A band-filling lower bound for the Hubbard model on the square lattice with diagonal bonds at n = 1

Spin-½ electrons move on an infinite two-dimensional lattice. The bond vectors, in the lattice basis, are of two types:
  α (sides): (1,0), (0,1), with t = 1
  β (diagonals): (1,1), (1,−1), with t = −0.2
Each site has eight bonds.

  H = −Σ_bonds t T_ij + Σ_sites U d_i,

with T_ij = Σ_σ (c†_iσ c_jσ + h.c.), n_i = n_i↑ + n_i↓ and d_i = n_i↑ n_i↓. Here U = 2. There is n = 1 electron per site, and e is the ground-state energy per site. How well does Pauli's principle for the Hubbard operators bound e?

Bounds are rounded outwards (lower ones down, upper ones up). Gaps and percentages come from the printed numbers.

All sites are equivalent, so a ground state averaged over lattice symmetries and spin rotations has ⟨n_iσ⟩ = 1/2. Split c_σ into ξ_σ = c_σ(1 − n_−σ) and η_σ = c_σ n_−σ. Their mean anticommutators are 1/2 and 1/2, with no cross term. On a site Σ_σ η†η = 2d and ξ†η = 0, so for any μ and λ, H − μN is a quadratic form in (ξ, η). Each level ε of the hopping matrix gives it the block [[ε − μ, ε − λ], [ε − λ, ε − μ + 1]]. Since 0 ≤ A†A ≤ {A, A†} for any sum A of these operators, the matching block of occupations lies between 0 and diag(1/2, 1/2). Its least energy f is the sum of the negative eigenvalues of that diagonal matrix times the form's block. They solve E² − τE + D = 0, with τ the product's trace and D its determinant. With both spins,
  e ≥ μ + 2 avg f(ε),
where avg is the mean over the levels.

The band is ε = −2 cos k₁ − 2 cos k₂ + 0.4 cos(k₁ + k₂) + 0.4 cos(k₁ − k₂). Let w sum the products of t over the walks of j steps from the origin to each site. By j:
    1: 1 on (−1,0), (0,−1), (0,1), (1,0); −0.2 on (−1,−1), (−1,1), (1,−1), (1,1). Σw² = 4.16.
    2: 4.16 on (0,0); 2 on 4 sites; 1.08 on 4 sites; −0.8 on 4 sites; −0.4 on 8 sites; 0.04 on 4 sites. Σw² = 41.8176.
    3: 9.72 on 4 sites; −4.8 on (0,0); −3.672 on 4 sites; 3.36 on 8 sites; −2.4 on 4 sites; 1.24 on 4 sites; −1.2 on 4 sites; −0.624 on 8 sites; 0.12 on 8 sites; −0.008 on 4 sites. Σw² = 583.3856.
    4: 41.8176 on (0,0); 28.32 on 4 sites; −19.776 on 4 sites; 19.3984 on 4 sites; −10.784 on 8 sites; 7.9456 on 4 sites; 5.44 on 8 sites; −4.992 on 4 sites; −2.528 on 8 sites; 1.4896 on 4 sites; −0.896 on 8 sites; 0.48 on 4 sites; 0.2464 on 8 sites; −0.032 on 8 sites; 0.0016 on 4 sites. Σw² ≈ 9613.5.
The moment M_j = avg ε^j is (−1)^j w at the start, and M_2j = Σw². These and longer walks give M_1 = 0, M_2 = 4.16, M_3 = 4.8, M_4 = 41.8176, M_5 = 101.76, M_6 = 583.3856, M_7 = 1954.176 and M_8 ≈ 9613.5. Numbers marked ≈ are rounded from exact fractions, which the later steps use.

A site's |t| add up to 4.8, so x = ε/4.8 lies in [−1, 1], and any polynomial p(x) ≤ f there gives a bound. It suffices that p ≤ 0, p ≤ τ and p² − τp + D ≥ 0, which exact root isolation confirms. The mean of x^j is M_j/4.8^j, shown rounded where it is long.
  μ = 0.5, λ = 0: τ = ε, D = −0.0625, p = −2.743x² + 2.4x − 0.555, and 0.5 + 2(−0.555 − 2.743 × 13/72) gives e ≥ −1.6006.
  μ = 0.3, λ = −0.2: τ = ε + 0.2, D = −0.0625, p = 1.76x⁴ + 0.2x³ − 3.721x² + 2.101x − 0.353, and 0.3 + 2(−0.353 − 3.721 × 13/72 + 0.2 × 25/576 + 1.76 × 0.078776) gives e ≥ −1.4551.
  μ = 0.3, λ = −0.2: τ = ε + 0.2, D = −0.0625, p = −4.293x⁶ + 0.021x⁵ + 6.835x⁴ + 0.397x³ − 5.087x² + 2.024x − 0.268, and 0.3 + 2(−0.268 − 5.087 × 13/72 + 0.397 × 25/576 + 6.835 × 0.078776 + 0.021 × 0.039937 − 4.293 × 0.047699) gives e ≥ −1.3696.
For the last, with each entry rounded from its exact value:
ε | τ | D | roots | f | p
−4.8 | −4.600 | −0.063 | −4.614, 0.014 | −4.614 | −5.255
−3.6 | −3.400 | −0.063 | −3.418, 0.018 | −3.418 | −3.421
−2.4 | −2.200 | −0.063 | −2.228, 0.028 | −2.228 | −2.242
−1.2 | −1.000 | −0.063 | −1.059, 0.059 | −1.059 | −1.073
0 | 0.200 | −0.063 | −0.169, 0.369 | −0.169 | −0.268
1.2 | 1.400 | −0.063 | −0.043, 1.443 | −0.043 | −0.048
2.4 | 2.600 | −0.063 | −0.024, 2.624 | −0.024 | −0.117
3.6 | 3.800 | −0.063 | −0.016, 3.816 | −0.016 | −0.040
4.8 | 5.000 | −0.063 | −0.012, 5.012 | −0.012 | −0.371

Upper bounds come from trial states. Uncorrelated sites, filled at random so as to minimize just the on-site terms, have energy 0. A Hartree–Fock state with no appreciable local spins and about equal densities on all sites gives e ≤ −1.1410. Separate strips holding 3/4 of the bonds, in matrix-product states of bond dimension 50, give e ≤ −1.0091. A gap is the distance from a lower bound to −1.1410, relative to the energy 1.1410 gained over the uncorrelated sites.

Higher degrees use longer walks:
highest degree allowed | μ | λ | lower bound | gap | seconds
2 | 0.5 | 0 | −1.6006 | 40% | 0.1
4 | 0.3 | −0.2 | −1.4551 | 28% | 0.1
6 | 0.3 | −0.2 | −1.3696 | 20% | 0.1
8 | 0.08 | −0.43 | −1.3096 | 15% | 0.1
12 | 0.14 | −0.37 | −1.2879 | 13% | 0.2
16 | 0.15 | −0.37 | −1.2822 | 12% | 0.4
24 | 0.11 | −0.39 | −1.2776 | 12% | 1

Bounding the two parts of H separately gives −1.6563 for the free band (at degree 24) and 0 for the on-site term, a gap of 45%. The table's last row closes 73% of that. With λ = μ, so that no multiple of ξ†η = 0 is added to H − μ Σ c†c, degree 24 gives −1.4641 in place of −1.2776.

Anderson's bound instead spreads one cell of H − μN over equivalent terms of an operator h on the sites 00 01 02 10 11 12, numbered from 1, and takes its lowest level over all particle numbers. Sites are named by position, so 10 is the site at (1,0). The best weights, at μ = 0, round to
  h = −1.03(T_12 + T_23 + T_45 + T_56)/4 − 0.45(T_14 + T_36)/2 − 0.52 T_25 + 0.4(T_15 + T_24 + T_26 + T_35)/4 + 0.71(d_1 + d_3 + d_4 + d_6)/4 + 1.29(d_2 + d_5)/2 + 0.18(n_1 + n_3 + n_4 + n_6)/4 − 0.18(n_2 + n_5)/2.
With 0, 1, 2, … electrons the lowest levels are about 0.00, −0.70, −1.24, −1.41, −1.54, −1.578, −1.597, −1.50, −1.39, −0.99, −0.56, 0.64, 2.00. The proved minimum gives e ≥ −1.5973. A separate certificate, not shown, has less rounded coefficients, and its own minimum over all particle numbers gives −1.5972.
Below, U varies, and new upper bounds are from mean-field states.
U | separate parts | degree 24 | cluster | upper bound
0.5 | −1.6563 | −1.5404 | −1.8903 | −1.5160
1 | −1.6563 | −1.4404 | −1.7868 | −1.3910
2 | −1.6563 | −1.2776 | −1.5972 | −1.1410
4 | −1.6563 | −1.0410 | −1.2806 | −0.7969
8 | −1.6563 | −0.7467 | −0.8495 | −0.4658
The cluster never beats the degree-24 bound here.

Result: −1.2776 ≤ e ≤ −1.1410, a gap of 12%. The lower bound comes from band filling at degree 24, by a separate certificate that is not shown.